Three qubits, and one mode with rotating-wave coupling

With Pauli matrices X, Y, Z and an untruncated oscillator a, in units of a's quantum,
H = 0.5(Z₁ + Z₂) + Z₃ + a†a + [(0.3(X₁ + X₃) − 0.3i(Y₁ + Y₃) − 0.6X₂ + 0.6iY₂)a† + h.c.].
Bound the ground energy E from below, by sums of squares and by constraints on the ground state's moments.

Bounds are rounded outwards (lower ones down, upper ones up). Gaps and percentages come from the printed numbers, unless stated otherwise.

H is real and commutes with Z₁Z₂Z₃(−1)^(a†a). A Ritz state with up to 2 quanta gives E ≤ −2.43021364, which is S ≈ 0.430 below the uncoupled level at −2.000. Dropping the square A†A with A = 0.3(X₁ + X₃) − 0.3i(Y₁ + Y₃) − 0.6X₂ + 0.6iY₂ + a leaves −1.08 + 0.32Z₁ − 0.22Z₂ + 0.82Z₃ + 0.36(X₁X₂ + Y₁Y₂ + X₂X₃ + Y₂Y₃) − 0.18(X₁X₃ + Y₁Y₃), so E ≥ −3.0417, a gap of 1.4 S.

Any other squares A†A may be dropped too, if what remains acts on the qubits alone. Letting A combine a, a† and qubit operators of the same symmetry gives −2.6683, closing 61% of that gap. Further terms in A, the best pair first, with the runners-up in brackets:
Z₂Z₃a and Z₂Z₃a†: −2.4433, 98% closed (in their place, the pair with Z₂a would reach about −2.4466 and that with Z₁Z₂a −2.4571).
Z₁Z₂a and Z₁Z₂a†: −2.4377, 99% closed (in their place, the pair with Z₁Z₃a would reach about −2.4377 and that with Z₁a −2.4384).

Pruned and rounded, such a certificate is H = R + Σ Qᵢⱼvᵢ†vⱼ, with Q positive semidefinite and given by its lower triangle:
v = (X₁, iY₁, X₂, iY₂, X₃, iY₃, iZ₂Y₃, X₁Z₂Z₃, a, a†),
Q = [0.109; −0.148, 0.205; −0.186, 0.261, 0.364; 0.037, −0.07, −0.188, 0.477; 0.066, −0.098, −0.171, 0.161, 0.135; −0.064, 0.095, 0.167, −0.158, −0.131, 0.13; −0.057, 0.075, 0.076, 0.077, −0.014, 0.013, 0.053; 0.031, −0.035, −0.008, −0.172, −0.028, 0.027, −0.056, 0.084; 0.251, −0.362, −0.55, 0.471, 0.303, −0.296, −0.058, −0.074, 0.928; 0.049, −0.062, −0.05, −0.129, −0.003, 0.004, −0.058, 0.074, 0, 0.072].
Expanding reproduces H's terms with oscillators, here up to adjoints:
X₁a: 0.251 + 0.049 = 0.3
iY₁a: 0.362 − 0.062 = 0.3
X₂a: −0.55 − 0.05 = −0.6
iY₂a: −0.471 − 0.129 = −0.6
X₃a: 0.303 − 0.003 = 0.3
iY₃a: 0.296 + 0.004 = 0.3
a†a: 0.928 + 0.072 = 1
iZ₂Y₃a: 0.058 − 0.058 = 0
X₁Z₂Z₃a: −0.074 + 0.074 = 0
What remains is R = −1.629 + 0.204Z₁ + 0.098Z₂ + 0.738Z₃ + 0.372X₁X₂ + 0.14Y₁Y₂ − 0.02X₁X₃ − 0.19Y₁Y₃ + 0.342X₂X₃ + 0.164Y₂Y₃ − 0.09Z₂Z₃ + 0.344X₁X₂Z₃ − 0.054X₁Z₂X₃ − 0.15Y₁Z₂Y₃ − 0.07Z₁Z₂Z₃, whose lowest eigenvalue gives E ≥ −2.718. This short version closes 53% of the first gap.

Allowing every A that is linear in the oscillator is the same as minimizing ⟨H⟩ over moments of degree 2 with all ⟨A†A⟩ ≥ 0, and gives −2.4339. An eigenstate also has ⟨[H, O]⟩ = 0, which that optimum violates. Of the most violated cases, these four gain most, with shares from unrounded bounds:
[H, X₁Z₃a] = −0.3Z₃ + 0.3(X₁X₃ − Z₁Z₃) − 0.3iX₁Y₃ + 0.6X₁X₂Z₃ − 0.6iX₁Y₂Z₃ − X₁Z₃a + iY₁Z₃a − 0.6(X₁X₃a² − X₁X₃a†a − Z₁Z₃a² + Z₁Z₃a†a) − 0.6i(X₁Y₃a² + X₁Y₃a†a) has the mean −0.022. Imposed alone, it closes 1.7% of what is left.
[H, iY₁Z₃a] = −0.3Z₃ + 0.3iY₁X₃ + 0.3(Y₁Y₃ − Z₁Z₃) + 0.6iY₁X₂Z₃ + 0.6Y₁Y₂Z₃ + X₁Z₃a − iY₁Z₃a − 0.6i(Y₁X₃a² − Y₁X₃a†a) + 0.6(Y₁Y₃a² + Y₁Y₃a†a − Z₁Z₃a² − Z₁Z₃a†a) has the mean −0.022. Imposed alone, it closes 1.7% of what is left.
[H, X₁a] = −0.3 − 0.3Z₁ + 0.6X₁X₂ − 0.6iX₁Y₂ − 0.3X₁X₃ + 0.3iX₁Y₃ − X₁a + iY₁a + 0.6(Z₁a² − Z₁a†a) has the mean 0.019. Imposed alone, it closes 1.7% of what is left.
[H, iY₁a] = −0.3 − 0.3Z₁ + 0.6iY₁X₂ + 0.6Y₁Y₂ − 0.3iY₁X₃ − 0.3Y₁Y₃ + X₁a − iY₁a − 0.6(Z₁a² + Z₁a†a) has the mean 0.019. Imposed alone, it closes 1.7% of what is left.
A ground state has ⟨O†[H, O]⟩ ≥ 0 as well, since O cannot lower its energy. One case limits the fourth moment:
O = a²: ⟨0.6(X₁a†²a + X₃a†²a) − 0.6i(Y₁a†²a + Y₃a†²a) − 1.2X₂a†²a + 1.2iY₂a†²a + 2a†²a²⟩ ≤ 0.

In the table O runs over the products whose commutator fits the degree, and ⟨Oᵢ†[H, Oⱼ]⟩ is a positive matrix. A row keeps the bound from a subset of its constraints if that came out higher.
constraints | moments | lower bound | gap/S | time
degree 2: squares | 103 | −2.4339 | 0.0086 | 20 ms
and [H, O] | 103 | −2.43021365* | 2.3e-8 | 20 ms
and O†[H, O] | 103 | −2.43021365* | 2.3e-8 | 0.1 s
degree 4: squares alone | 251 | −2.4339 | 0.0086 | 0.1 s
and O†[H, O] for O = a² | 251 | −2.43109 | 0.0020 | 0.1 s
and [H, O] | 251 | −2.43021365* | 2.3e-8 | 0.1 s
and O†[H, O] | 251 | −2.43021365* | 2.3e-8 | 2 s
*Proved, but the solver was too inaccurate to tell whether these constraints give more.
Squares of degree 4 alone gain nothing, as their quartic terms cannot cancel. The solver's residuals are bounded with the ground state's ‖aᵏψ‖ ≤ 2.4ᵏ, which follows from taking those powers for O. Maximizing ⟨H⟩ under the last row's constraints gives E ≤ −2.25 with no trial state.

With ⟨H⟩ held below the Ritz bound, the sixth row encloses these moments of the equal mixture of ground states:
moment | first row's optimum (uncertified) | proved
⟨Z₁⟩ | −0.587 | [−0.4463, −0.4462]
⟨Z₂⟩ | −0.199 | [−0.1446, −0.1445]
⟨Z₃⟩ | −0.860 | [−0.8136, −0.8135]
⟨X₁a⟩ | −0.423 | [−0.5341, −0.5340]
⟨iY₁a⟩ | −0.423 | [−0.5341, −0.5340]
⟨X₂a⟩ | 0.552 | [0.6211, 0.6212]
⟨iY₂a⟩ | 0.552 | [0.6211, 0.6212]
⟨X₃a⟩ | −0.255 | [−0.3266, −0.3265]
⟨iY₃a⟩ | −0.255 | [−0.3266, −0.3265]